The 5dπ level of NHe⁸⁺ at R = 1.5 bohr

An electron in ℝ³ has H = −½Δ − 7/r_A − 2/r_B in atomic units, with A and B fixed 1.5 apart. In ξ = (r_A+r_B)/1.5 and η = (r_B−r_A)/1.5, 5dπ has axial angular momentum m = 1, 2 nodes in ξ and one node in η. We enclose the 5dπ eigenvalue E.

Bounds are rounded outwards (lower ones down, upper ones up). Gaps and percentages come from the printed numbers, unless stated otherwise.

At R = 0 the level is the 5d state of charge 9, at −81/50. 4pπ and 5dπ never cross, so at large R they end at −49/32 (n = 4 on A) and −49/50 (n = 5 on A), 5dπ with parabolic numbers n₁ = 2, n₂ = 1.

With E = −(8/9)p², 2r_Ar_B(H−E) splits into
X = −∂(ξ²−1)∂ + 1/(ξ²−1) + p²(ξ²−1) − 13.5ξ on ξ > 1 and Y = −∂(1−η²)∂ + 1/(1−η²) + p²(1−η²) − 7.5η on |η| < 1.
Let α be X's third eigenvalue, and β Y's second. Both grow with p, and they cancel at the p of 5dπ. So any p and λ with α ≥ λ ≥ −β prove E ≥ −(8/9)p², and the reverse inequalities prove the reverse.

For a lower bound take p = 1.33 and λ = −7.2, and put ν = 13.5/2p = 675/133 and x = 2.66(ξ−1). Expand in Laguerre functions, f = √x e^(−x/2) Σ cₖLₖ⁽¹⁾(x), whose squared norms go as the binomials C(k+1,1). X is the diagonal 5.32(k+1) − ν(ν−1) − 13.5, plus D†D with D = x d/dx + x/2 − 542/133, minus 1.33/(x+5.32). D†D is a sum of squares that link neighbouring k. The last term is −1/4 plus more squares, since f²x/(x+5.32) is the minimum of (f−d)² + xd²/5.32 over a second series d with coefficients dₖ. Dropping the squares that reach k ≥ 5 can only lower X + 7.2. It leaves a diagonal tail ≥ 4.68 and this form, exact in the proof and rounded here:
−21.91c₀² − 33.18c₁² − 33.82c₂² − 23.81c₃² − 3.162c₄² + (3.575c₀ + 2c₁)² + 2(2.575c₁ + 3c₂)² + 3(1.575c₂ + 4c₃)² + 4(0.5752c₃ + 5c₄)² + 0.25(c₀ − d₀)² + 0.5(c₁ − d₁)² + 0.75(c₂ − d₂)² + (c₃ − d₃)² + 1.25(c₄ − d₄)² + 0.09398(d₀ − d₁)² + 0.2820(d₁ − d₂)² + 0.5639(d₂ − d₃)² + 0.9398(d₃ − d₄)².
Gaussian elimination, here and below on the exact form, gives the pivots 0.344 (d₀), −9.06 (c₀), 0.851 (d₁), −10.1 (c₁), 1.51 (d₂), 15.2 (c₂), 2.28 (d₃), 2.91 (c₃), 1.79 (d₄), 52.6 (c₄). Each negative one counts an eigenvalue under λ, and with 2 negative pivots, α ≥ −7.2.

On series Σ (2l+1)uₗPₗ⁽¹⁾(η) of associated Legendre functions, Y − 7.2 has the form Σ C(l+1,2)[(2l+1)(l²+l−14.7)uₗ² + 7.5(l+2)(uₗ−uₗ₊₁)² + 1.7689(l+2)(l+3)(uₗ−uₗ₊₂)²/(2l+3)]. Dropping the squares that reach l ≥ 6 leaves a tail ≥ 27.3 and this symmetric 5×5 band matrix:
l | diagonal | to l+1 | to l+2 | pivot
1 | −11.35 | −22.5 | −4.245 | −11.4
2 | −2.838 | −90 | −15.16 | 41.7
3 | 241.2 | −225 | −35.38 | 83.4
4 | 1167 | −450 | – | 384
5 | 3010 | – | – | 2184
With one negative pivot, β ≥ 7.2 and E ≥ −(8/9)(1.33)² ≥ −1.573.

For an upper bound keep every square, but set the coefficients with k ≥ 5 or l ≥ 6 to zero, which can only raise α and β. At p = 1.32, λ = −7.35 and ν = 225/44, X + 7.35 gives
−22.16c₀² − 33.75c₁² − 34.79c₂² − 25.26c₃² − 5.178c₄² + (3.614c₀ + 2c₁)² + 2(2.614c₁ + 3c₂)² + 3(1.614c₂ + 4c₃)² + 4(0.6136c₃ + 5c₄)² + 5(−0.3864c₄)² + 0.25(c₀ − d₀)² + 0.5(c₁ − d₁)² + 0.75(c₂ − d₂)² + (c₃ − d₃)² + 1.25(c₄ − d₄)² + 0.09470(d₀ − d₁)² + 0.2841(d₁ − d₂)² + 0.5682(d₂ − d₃)² + 0.9470(d₃ − d₄)² + 1.420d₄²,
with pivots 0.345 (d₀), −9.03 (c₀), 0.853 (d₁), −10.2 (c₁), 1.51 (d₂), 15.3 (c₂), 2.29 (d₃), 0.559 (c₃), 3.15 (d₄), −176 (c₄), so α < −7.35. Y − 7.35 gives Σ C(l+1,2)[(2l+1)(l²+l−14.85)uₗ² + 7.5(l+2)(uₗ−uₗ₊₁)² + 1.7424(l+2)(l+3)(uₗ−uₗ₊₂)²/(2l+3)]:
l | diagonal | to l+1 | to l+2 | pivot
1 | −11.87 | −22.5 | −4.182 | −11.9
2 | −5.315 | −90 | −14.93 | 37.3
3 | 234.3 | −225 | −34.85 | 55.4
4 | 1220 | −450 | – | 14.4
5 | 3885 | – | – | −22135
With 2 negative pivots, β < 7.35 and E < −1.548.

Keeping N Laguerre and L Legendre terms, and tuning p, gives these bounds on E. The spreads are the distances between the two bounds on α, and on β, at the true p.
N | L | α spread | β spread | lower | upper | gap/(−E) | time
0 | 0 | – | – | −3.44 | none | – | 6 ms
4 | 3 | 1 | 2 | −1.72 | −1.52 | 13% | 8 ms
5 | 5 | 0.0007 | 0.03 | −1.5567 | −1.5544 | 0.15% | 8 ms
5 | 7 | 0.0007 | 2×10⁻⁵ | −1.554608 | −1.554551 | 0.0037% | 8 ms
6 | 7 | 3×10⁻⁵ | 2×10⁻⁵ | −1.5545976 | −1.5545933 | 0.00028% | 8 ms
8 | 9 | 3×10⁻⁷ | 4×10⁻⁹ | −1.554595231 | −1.554595206 | 1.6×10⁻⁶% | 9 ms
The first row, with no squares, solves 12p + 6.75/p − 45.5625/p² = 15.25. With long cuts but one whole group of squares omitted, the bound is −2.29 without D†D (47% too low), −2.29 without 7.5(1−η) (47% too low), −1.66 without p²(1−η²) (6.8% too low) and −1.5614 without the differences of the dₖ (0.44% too low).

Uncertified, the eigenfunctions of X and Y for 5dπ have ⟨ξ⟩ = 2.843, ⟨ξ²⟩ = 12.00, ⟨η⟩ = 0.030 and ⟨η²⟩ = 0.295. So ⟨1/r_A⟩ = (4/3)(2.843 + 0.030)/(12.00 − 0.295) = 0.327, ⟨1/r_B⟩ = (4/3)(2.843 − 0.030)/(12.00 − 0.295) = 0.320. Their unrounded values give ⟨−½Δ⟩ = 1.38 and, by the virial theorem, dE/dR = 0.12.

Stretching NHe⁸⁺ in 5dπ, cuts that reach a gap of 0.01% before rounding give:
R | p | N | L | E
0.8 | 0.72 | 7 | 5 | [−1.6236, −1.6234]
1.5 | 1.3 | 5 | 6 | [−1.5547, −1.5545]
2.5 | 2.1 | 5 | 7 | [−1.4445, −1.4442]
4 | 3.3 | 5 | 9 | [−1.3313, −1.3312]
6 | 4.7 | 5 | 10 | [−1.2435, −1.2433]
12 | 9.0 | 5 | 14 | [−1.1291, −1.1290]
At R = 0.8 the level is below both its limits, so neither −81/50 nor −49/50 bounds it from below.